Quantum bond vibrations in a C₂₆H₁₆ skeleton with six six-membered rings

In a Su–Schrieffer–Heeger model without Coulomb terms, 26 π electrons in all, each of spin ½, move on 26 carbon atoms, bonded along 1–2–3–4–5–6–7–8–9–10–11–12–13–14–15–16–17–18–1, 3–16, 6–15, 8–13, 10–22–21–20–19–11, 19–26–25–24–23–20. The one-electron matrix h has −t on each of the 31 bonds, and each t is the coordinate of its own untruncated oscillator, with the potential (t − 1)²/κ and the quantum ω. In units of an unstrained bond's hopping, κ = 0.4 and ω = 0.1. Enclose the ground energy E, counted from the free oscillators' zero-point energy.

Bounds are rounded outwards (lower ones down, upper ones up), and both terms of a bond's energy are rounded so as to lower it. The tables' gaps come from the printed numbers.

At t = 1, det(x + h) = (x² − 2)²(x¹⁰ − 11x⁸ + 38x⁶ − 48x⁴ + 21x² − 2)(x¹² − 16x¹⁰ + 93x⁸ − 246x⁶ + 307x⁴ − 169x² + 32). The occupied Hückel levels are −2.532, −2.387, −2.103, −1.796, −1.593, −1.414, −1.414, −1.215, −1.143, −0.868, −0.800, −0.632, −0.361, which before rounding give −36.517. A Lewis structure that doubles 1–18, 2–3, 4–5, 6–15, 7–8, 9–10, 11–12, 13–14, 16–17, 19–26, 20–23, 21–22, 24–25, at t = 1.4, gives E ≤ −13·2.4 = −31.2.

At any geometry the electrons' energy is at least −tr|X|, with X = h − μ, and tr|X| ≤ tr(A + XA⁻¹X)/2 for every matrix A > 0. That is quadratic in the t's, so H lies above a set of softened harmonic oscillators. For μ = 0 and a diagonal A, each atom adds −A/2. A bond gains −ct², with c the mean of 1/A on its two atoms, and its ground energy is −c/(1 − κc) + (ω/2)(√(1 − κc) − 1).
A = 2, as in McClelland's bound, gives E ≥ −26·1 − 31(0.625 + 0.0053) = −45.5393. Better, take A = 1.8 on the 16 atoms with two bonds and 2.2 on the ten atoms with three bonds:
eight bonds of type 2–2: c = 5/9, 1 − κc = 7/9, energy −0.7143 − 0.006
16 bonds of type 2–3: c = 50/99, 1 − κc = 79/99, energy −0.633 − 0.0054
seven bonds of type 3–3: c = 5/11, 1 − κc = 9/11, energy −0.5556 − 0.0048
So E ≥ −(16·1.8 + 10·2.2)/2 − 8·0.7203 − 16·0.6384 − 7·0.5604 = −45.2996.

From above, relaxing the bonds to t = 1 + κp, with p the bond order, moves the levels to −3.10, −2.92, −2.60, −2.23, −1.99, −1.76, −1.75, −1.49, −1.41, −1.07, −1.04, −0.82, −0.49, at an elastic cost of 4.429. From the unrounded levels, that determinant gives E ≤ −40.932, and mixing in states with one phonon and one electron–hole pair gives E ≤ −40.996 (60 ms). The unrounded levels' HOMO–LUMO gap goes from 0.721 to 0.985. The tables give upper minus lower bound relative to the upper bound's gain over Hückel, here 4.479. The choice A = |X|, with μ at the Fermi level, makes the inequality exact at one geometry. At the relaxed one its diagonal is 1.68, 1.63, 1.96, 1.62, 1.62, 1.96, 1.53, 1.98, 1.53, 1.96, 1.93, 1.55, 1.97, 1.55, 1.93, 1.93, 1.64, 1.67, 1.93, 1.96, 1.62, 1.62, 1.63, 1.68, 1.67, 1.64. The first two rows are worked above, and each later bound is a separate certificate with a full matrix A.
A | E ≥ | gap
a number | −45.5393 | 101%
by number of bonds | −45.2996 | 96%
|X| with every t ≈ 1.24 | −41.227 | 5.2%
|X| at the relaxed geometry | −41.179 | 4.1%
optimized (10 ms) | −41.177 | 4.0%

At the relaxed geometry the comparison potential touches the true one and is convex, so for classical nuclei that geometry is the global minimum (to 10⁻⁶ in energy). The optimized A leaves frequencies of 0.77 to 0.90 times ω. Against the determinant it loses 0.245, 0.85% of that in the potential's minimum and 99.15% in zero-point energy, while the phonon admixture gains 0.064. Uncertified:
bonds | Hückel p | relaxed t | mean t in the lower bound
1–2, 23–24 | 0.70 | 1.28 | 1.28
1–18, 24–25 | 0.63 | 1.25 | 1.25
2–3, 7–8, 8–9, 20–23 | 0.58 | 1.23 | 1.23
3–4, 20–21 | 0.49 | 1.18 | 1.19
3–16, 19–20 | 0.55 | 1.23 | 1.22
4–5, 21–22 | 0.78 | 1.32 | 1.32
5–6, 10–22 | 0.49 | 1.19 | 1.19
6–7, 9–10 | 0.63 | 1.26 | 1.26
6–15, 10–11 | 0.49 | 1.20 | 1.20
8–13 | 0.47 | 1.19 | 1.19
11–12, 14–15 | 0.65 | 1.27 | 1.26
11–19, 15–16 | 0.45 | 1.17 | 1.17
12–13, 13–14 | 0.57 | 1.23 | 1.23
16–17, 19–26 | 0.60 | 1.24 | 1.24
17–18, 25–26 | 0.69 | 1.28 | 1.28

one change | range of relaxed t | E ≥, relaxed A | E ≥, optimized A | E ≤ | gap
ω = 0.03 | as above | −41.007 | −41.007 | −40.952 | 1.2%
ω = 0.3 | as above | −41.671 | −41.653 | −41.104 | 12%
ω = 0.5 | as above | −42.164 | −42.116 | −41.195 | 20%
ω = 1 | as above | −43.394 | −43.226 | −41.375 | 38%
κ = 0.1 | 1.04 to 1.08 | −37.687 | −37.687 | −37.637 | 4.5%
κ = 0.2 | 1.09 to 1.16 | −38.854 | −38.853 | −38.756 | 4.3%
κ = 0.3 | 1.13 to 1.24 | −40.018 | −40.016 | −39.876 | 4.2%
κ = 1.2 | 1.45 to 2.03 | −50.432 | −50.423 | −49.978 | 3.3%
κ = 1.5 | 1.53 to 2.31 | −53.901 | −53.890 | −53.366 | 3.1%